A ladder of bounds on the lowest ¹A₁, ³A₁ and ³E levels of two electrons on charges 3/2, 1, 1 and 1 (regular tetrahedron, R = 2 bohr)

Two electrons move in the continuum around fixed point charges: X(1), X(2), X(3) and X(4) form a regular tetrahedron of edge R, where R = 2. In atomic units Ĥ = h₁ + h₂ + 1/r₁₂, with h = −∇²/2 − (3/2)/r_X(1) − 1/r_X(2) − 1/r_X(3) − 1/r_X(4). Energies omit the Coulomb energy among the centres, 3·1/2 + 3·(3/2)/2 = 3.75. The point group is C3v, with X(1) at (0, 0, 1.09), X(2) at (1.15, 0, −0.54), X(3) at (−0.58, 1.00, −0.54) and X(4) at (−0.58, −1.00, −0.54). In each of the sectors ¹A₁ (totally symmetric), ³A₁ and ³E (transforming like x), the levels are E₀ ≤ E₁ ≤ …, with each multiplet counted once. Enclose E₀.

Bounds are rounded outwards (lower ones and ρ down, upper ones up). Percentage gaps come from the printed numbers.

The simplest bound unites the centres. With the hydrogen-like g_A = −∇²/2 − 4.5/r_A, h = (1/3)g_X(1) + (2/9)g_X(2) + (2/9)g_X(3) + (2/9)g_X(4), so dropping the repulsion and filling each g's shells gives at least −20.25 for singlets (1s²) and −12.65625 for triplets (1s 2s). The states of h below −0.49 are counted by the eigenvalues above 1 of its Birman–Schwinger kernel. Expanding that in 1540 Sturmians, with a bound on the rest, shows that eigenvalue number 30 is at most 0.948, so there are only 29: 10×a₁ + 9×e + a₂. Gaussian orbitals |i⟩ approximate those, and 4×a₁ + 3×e more allow for correlation. Bounds on their residuals prove h ≥ Σ eᵢ|i⟩⟨i| − 0.49(1 − P), where P projects on all 39. These are the main ones used below, with their radius about the centre of charge, their mean inverse distance from each kind of centre (which shows where they sit) and their e:

orbital | √⟨r²⟩ | ⟨1/r_X(1)⟩ | ⟨1/r_X(2)⟩ | e
1a₁ | 1.30 | 1.18 | 0.66 | −2.8075
2a₁ | 1.63 | 1.02 | 0.66 | −2.1047
1e | 1.80 | 0.52 | 0.72 | −1.8402
3a₁ | 2.87 | 0.48 | 0.41 | −1.2323
4a₁ | 2.6 | 0.49 | 0.46 | −1.1277
2e | 2.6 | 0.50 | 0.46 | −1.1187
3e | 2.8 | 0.40 | 0.42 | −1.0296
5a₁ | 3.6 | 0.42 | 0.33 | −0.9353

¹A₁ has 14·15/2 (a₁⊗a₁) + 12·13/2 (e⊗e) + 1·2/2 (a₂⊗a₂) = 184 configurations. ³A₁ has 14·13/2 (a₁⊗a₁) + 12·11/2 (e⊗e) = 157 configurations. ³E has 14·12 (a₁⊗e) + 12·11/2 (e⊗e) + 12·1 (e⊗a₂) = 246 configurations. Without repulsion a configuration has its bare energy, the sum of its e. A state with an electron outside P is only known to lie above −2.8075 − 0.49 = −3.2975, a ceiling on every bound from these orbitals. Bazley's projection restores part of the repulsion: by Cauchy–Schwarz, 1/r₁₂ is at least the operator that is (Q r₁₂ Q)⁻¹ on a set Q of configurations and 0 elsewhere, so that replacement lowers every level.

Alone in Q, a configuration is lifted by 1/⟨r₁₂⟩, which is less than its true ⟨1/r₁₂⟩, while the others stay at their bare energies. The lowest few are:

sector | configuration | bare | ⟨r₁₂⟩ | bare + 1/⟨r₁₂⟩ | ⟨1/r₁₂⟩
¹A₁ | (1a₁)² | −2.8075 − 2.8075 = −5.6150 | 1.611 | −4.99 | 0.813
¹A₁ | 1a₁ 2a₁ | −2.8075 − 2.1047 = −4.9122 | 1.573 | −4.28 | 0.873
¹A₁ | (2a₁)² | −2.1047 − 2.1047 = −4.2094 | 2.101 | −3.73 | 0.654
¹A₁ | 1a₁ 3a₁ | −2.8075 − 1.2323 = −4.0398 | 2.825 | −3.69 | 0.492
³A₁ | 1a₁ 2a₁ | −2.8075 − 2.1047 = −4.9122 | 2.243 | −4.47 | 0.505
³A₁ | 1a₁ 3a₁ | −2.8075 − 1.2323 = −4.0398 | 2.915 | −3.70 | 0.399
³A₁ | 1a₁ 4a₁ | −2.8075 − 1.1277 = −3.9352 | 2.850 | −3.58 | 0.415
³A₁ | 1a₁ 5a₁ | −2.8075 − 0.9353 = −3.7428 | 3.504 | −3.46 | 0.341
³E | 1a₁ 1e | −2.8075 − 1.8402 = −4.6477 | 2.313 | −4.22 | 0.492
³E | 2a₁ 1e | −2.1047 − 1.8402 = −3.9449 | 2.388 | −3.53 | 0.477
³E | 1a₁ 2e | −2.8075 − 1.1187 = −3.9262 | 2.661 | −3.55 | 0.440
³E | 1a₁ 3e | −2.8075 − 1.0296 = −3.8371 | 2.945 | −3.50 | 0.395

With Q made of all configurations of the lowest orbitals (41 s in all), each sector's first two levels are bounded as follows:

orbitals | size of Q in ¹A₁ | E₀ ≥ | E₁ ≥ | size of Q in ³A₁ | E₀ ≥ | E₁ ≥ | size of Q in ³E | E₀ ≥ | E₁ ≥
1 | 1 | −4.9945 | −4.9122 | 0 | −4.9122 | −4.0398 | 0 | −4.6477 | −3.9449
2 | 3 | −4.9802 | −4.2513 | 1 | −4.4663 | −4.0398 | 0 | −4.6477 | −3.9449
4 | 4 | −4.9683 | −4.2467 | 1 | −4.4663 | −4.0398 | 2 | −4.2153 | −3.9262
5 | 7 | −4.9541 | −4.2451 | 3 | −4.4589 | −3.9352 | 3 | −4.2083 | −3.9262
8 | 13 | −4.9526 | −4.2301 | 7 | −4.4529 | −3.7428 | 9 | −4.2050 | −3.8371
13 | 25 | −4.9482 | −4.2181 | 16 | −4.4486 | −3.6891 | 26 | −4.1971 | −3.5504
19 | 49 | −4.9444 | −4.2152 | 36 | −4.4459 | −3.6832 | 57 | −4.1950 | −3.5464
29 | 101 | −4.9424 | −4.2097 | 81 | −4.4440 | −3.6817 | 135 | −4.1927 | −3.5425
33 | 134 | −4.9298 | −4.1994 | 111 | −4.4371 | −3.6756 | 175 | −4.1880 | −3.5376
39 | 184 | −4.9191 | −4.1751 | 157 | −4.4304 | −3.6719 | 246 | −4.1802 | −3.5349

For a normalized ψ of K symmetrized correlated Gaussians, λ = ⟨Ĥ⟩ is an upper bound and r = (Ĥ − λ)ψ is the residual. If λ < ρ ≤ E₁, then (Ĥ − E₀)(Ĥ − ρ) ≥ 0, which gives Temple's E₀ ≥ λ − ‖r‖²/(ρ − λ). Even with half its kinetic energy, h is certified to stay above −4.1. So with T the electrons' kinetic energy and any s > 0, Ĥ + c ≥ (T + s)/2 for c = 8.2 + s/2. Dividing the product by Ĥ + c discounts the residual's short wavelengths, and gives the weighted bound E₀ ≥ λ − μ(ρ + c)/(ρ − λ) for a certified μ ≥ 2⟨r|(T + s)⁻¹|r⟩. Both norms are rounded up far enough to cover the rounding of λ.

¹A₁ has ρ = −4.176, s = 2 and c = 9.2:

K | λ | ‖r‖² | μ | Temple's bound | weighted bound | seconds
2 | −4.806 | 2.00 | 0.172 | −7.99 | −6.178 | 0.3
4 | −4.866 | 1.45 | 0.0639 | −6.97 | −5.332 | 0.6
8 | −4.890 | 0.880 | 0.0173 | −6.13 | −5.012 | 1.4
16 | −4.8967 | 0.539 | 0.00425 | −5.645 | −4.9264 | 3.2
32 | −4.89820 | 0.204 | 0.000615 | −5.181 | −4.90248 | 7.9
64 | −4.898435 | 0.0958 | 8.45×10⁻⁵ | −5.032 | −4.899023 | 22
128 | −4.8984631 | 0.0423 | 9.71×10⁻⁶ | −4.9571 | −4.8985307 | 70

In the last row ρ − λ = 0.7224631, so the weighted bound subtracts 9.71×10⁻⁶·5.024/0.7224631 ≤ 0.0000676.

³A₁ has ρ = −3.672, s = 2 and c = 9.2:

K | λ | ‖r‖² | μ | Temple's bound | weighted bound | seconds
2 | −4.332 | 2.21 | 0.155 | −7.69 | −5.631 | 0.2
4 | −4.395 | 1.51 | 0.0485 | −6.49 | −4.766 | 0.5
8 | −4.415 | 1.03 | 0.0191 | −5.81 | −4.558 | 1
16 | −4.4224 | 0.570 | 0.00414 | −5.182 | −4.4529 | 2.6
32 | −4.42407 | 0.252 | 0.000575 | −4.760 | −4.42830 | 6.6
64 | −4.424301 | 0.0968 | 7.85×10⁻⁵ | −4.553 | −4.424878 | 20
128 | −4.4243277 | 0.0343 | 8.84×10⁻⁶ | −4.4700 | −4.4243927 | 72

In the last row ρ − λ = 0.7523277, so the weighted bound subtracts 8.84×10⁻⁶·5.528/0.7523277 ≤ 0.0000650.

³E has ρ = −3.535, s = 2 and c = 9.2:

K | λ | ‖r‖² | μ | Temple's bound | weighted bound | seconds
2 | −4.054 | 1.58 | 0.178 | −7.10 | −5.997 | 0.2
4 | −4.138 | 1.25 | 0.0640 | −6.22 | −4.740 | 0.4
8 | −4.162 | 0.726 | 0.0222 | −5.32 | −4.363 | 1
16 | −4.1714 | 0.528 | 0.00609 | −5.002 | −4.2257 | 2.6
32 | −4.17384 | 0.258 | 0.00109 | −4.578 | −4.18351 | 7.1
64 | −4.17422 | 0.113 | 0.000186 | −4.351 | −4.17587 | 21
128 | −4.174295 | 0.0560 | 2.61×10⁻⁵ | −4.2619 | −4.174527 | 74

In the last row ρ − λ = 0.639295, so the weighted bound subtracts 2.61×10⁻⁵·5.665/0.639295 ≤ 0.000232.

Here are the lower bounds together. In brackets is each one's gap to the best upper bound, relative to the ionization energy (the ion's ground energy, from a separate trial function, less this level's upper bound: −2.807 + 4.898 = 2.091 for ¹A₁, −2.807 + 4.424 = 1.617 for ³A₁, −2.807 + 4.174 = 1.367 for ³E).

method | ¹A₁ | ³A₁ | ³E
united centres | −20.25 (734%) | −12.657 (509%) | −12.657 (621%)
bare | −5.6150 (34%) | −4.9122 (30%) | −4.6477 (35%)
Bazley, one configuration | −4.9945 (4.6%) | −4.4663 (2.6%) | −4.2154 (3.0%)
Bazley, 39 orbitals | −4.9191 (0.99%) | −4.4304 (0.38%) | −4.1802 (0.43%)
Temple | −4.9571 (2.8%) | −4.4700 (2.8%) | −4.2619 (6.4%)
weighted | −4.8985307 (0.0032%) | −4.4243927 (0.0040%) | −4.174527 (0.017%)
E₀ ∈ | [−4.8985307, −4.8984631] | [−4.4243927, −4.4243277] | [−4.174527, −4.174295]

³A₁ − ¹A₁ is in [0.4740704, 0.4742030], and the first row whose bound on ³A₁ proves that order is "Bazley, one configuration". ³E − ¹A₁ is in [0.7239361, 0.7242357], and the first row whose bound on ³E proves that order is "bare". Adding 3.75 for the centres puts ¹A₁ above −1.149, at least 0.476 above separated centres with one 1s electron on a charge 3/2 and one 1s electron on a charge 1 (−9/8 − 1/2 = −1.625). Adding 3.75 for the centres puts ³A₁ above −0.675, at least 0.950 above separated centres with one 1s electron on a charge 3/2 and one 1s electron on a charge 1. The lowest triplet is ³A₁, as the same methods give ³E ≥ −4.174527 and at least −3.2975 in every other sector. The last trial functions have these means, which are not bounds (Σ runs over the electrons, and equivalent centres are averaged):

state | kinetic energy | r₁₂ | 1/r₁₂ | Σ1/r_X(1) | Σ1/r_X(2)
¹A₁ | 1.612 | 1.94 | 0.636 | 2.056 | 1.354
³A₁ | 2.191 | 2.40 | 0.469 | 2.128 | 1.298
³E | 1.890 | 2.49 | 0.453 | 1.648 | 1.348